Bazley's bounds for a two-electron quantum dot

Two electrons in ℝ² have H = ½(p₁² + p₂² + r₁² + r₂²) + V in oscillator units, with V = 5/r at distance r. In effective atomic units that is ω = 1/25. E is the third level with relative angular momentum 2 (a singlet) and an unexcited centre of mass.

Bounds are rounded outwards (lower ones down, upper ones up). Gaps and other percentages come from the printed numbers.

Write the state as f(r) times the free r² exp(−r²/4). On f, H = 4 + K + V, and means ⟨…⟩ have the weight r⁵ exp(−r²/2). Here Krᵏ = k rᵏ − k(k + 4) rᵏ⁻², so Kr² = −12 + 2r² and Kr⁴ = −32r² + 4r⁴. ⟨Krᵏ⟩ = 0 and ⟨r⟩ = μ = (15/8)√(π/2) ≈ 2.349964 give ⟨r²⟩ = 6, ⟨r³⟩ = 7μ, ⟨r⁴⟩ = 48, ⟨r⁵⟩ = 63μ, ⟨r⁶⟩ = 480, ⟨r⁷⟩ = 693μ, ⟨r⁸⟩ = 5760 and ⟨r⁹⟩ = 9009μ.

K has eigenfunctions f₀ = 1, f₁ = 1 − (1/6)r² and f₂ = 1 − (1/3)r² + (1/48)r⁴, at 0, 2 and 4, and ⟨f₁²⟩ = ⟨1 − (1/3)r² + (1/36)r⁴⟩ = 1 − 2 + 4/3 = 1/3 and ⟨f₂²⟩ = ⟨1 − (2/3)r² + (11/72)r⁴ − (1/72)r⁶ + (1/2304)r⁸⟩ = 1 − 4 + 22/3 − 20/3 + 5/2 = 1/6. If P projects on the first n, Schwarz's inequality gives Bazley's V ≥ P(PV⁻¹P)⁻¹P. K plus this smaller operator is an n × n matrix with all other levels untouched, so its levels are lower bounds. V⁻¹ = r/5 needs
⟨f₀|r|f₀⟩ = ⟨r⟩ = μ
⟨f₀|r|f₁⟩ = ⟨r − (1/6)r³⟩ = μ − (7/6)μ = −(1/6)μ
⟨f₁|r|f₁⟩ = ⟨r − (1/3)r³ + (1/36)r⁵⟩ = μ − (7/3)μ + (7/4)μ = (5/12)μ
⟨f₀|r|f₂⟩ = ⟨r − (1/3)r³ + (1/48)r⁵⟩ = μ − (7/3)μ + (21/16)μ = −(1/48)μ
⟨f₁|r|f₂⟩ = ⟨r − (1/2)r³ + (11/144)r⁵ − (1/288)r⁷⟩ = μ − (7/2)μ + (77/16)μ − (77/32)μ = −(3/32)μ
⟨f₂|r|f₂⟩ = ⟨r − (2/3)r³ + (11/72)r⁵ − (1/72)r⁷ + (1/2304)r⁹⟩ = μ − (14/3)μ + (77/8)μ − (77/8)μ + (1001/256)μ = (187/768)μ.
Normalized, V⁻¹ ≈ [[0.4700, −0.1357, −0.02398], [−0.1357, 0.5875, −0.1869], [−0.02398, −0.1869, 0.6866]], which is inverted before rounding.
For n = 3, inverting and adding K gives [[2.3177, 0.6142, 0.2482], [0.6142, 4.0264, 0.5731], [0.2482, 0.5731, 5.6211]], with third eigenvalue 5.859 < 6, so E − 4 ≥ 5.858.

Rayleigh–Ritz in the same functions gives upper bounds. Here are the bounds on E − 4, with gaps relative to V's shift of this level, about 1.90.
n | lower | upper | gap
3 | 5.858 | 6.392 | 28%
4 | 5.880 | 5.913 | 1.7%
8 | 5.8946 | 5.8983 | 0.19%
16 | 5.89684 | 5.89740 | 0.029%
32 | 5.897229 | 5.897319 | 0.0047%
The last step divides the gap by 0.029/0.0047 ≈ 6.2 ≈ 2^2.6, and 88% of the rest is the lower bound's, measured from the middle of the final enclosure. Even functions miss the cusp f′(0)/f(0) = 1. Inner projections and Rayleigh–Ritz on 8 powers of r, odd ones included (30 ms), give 5.89730832625 ≤ E − 4 ≤ 5.89730832636. Altogether 9.89730832625 ≤ E ≤ 9.89730832636.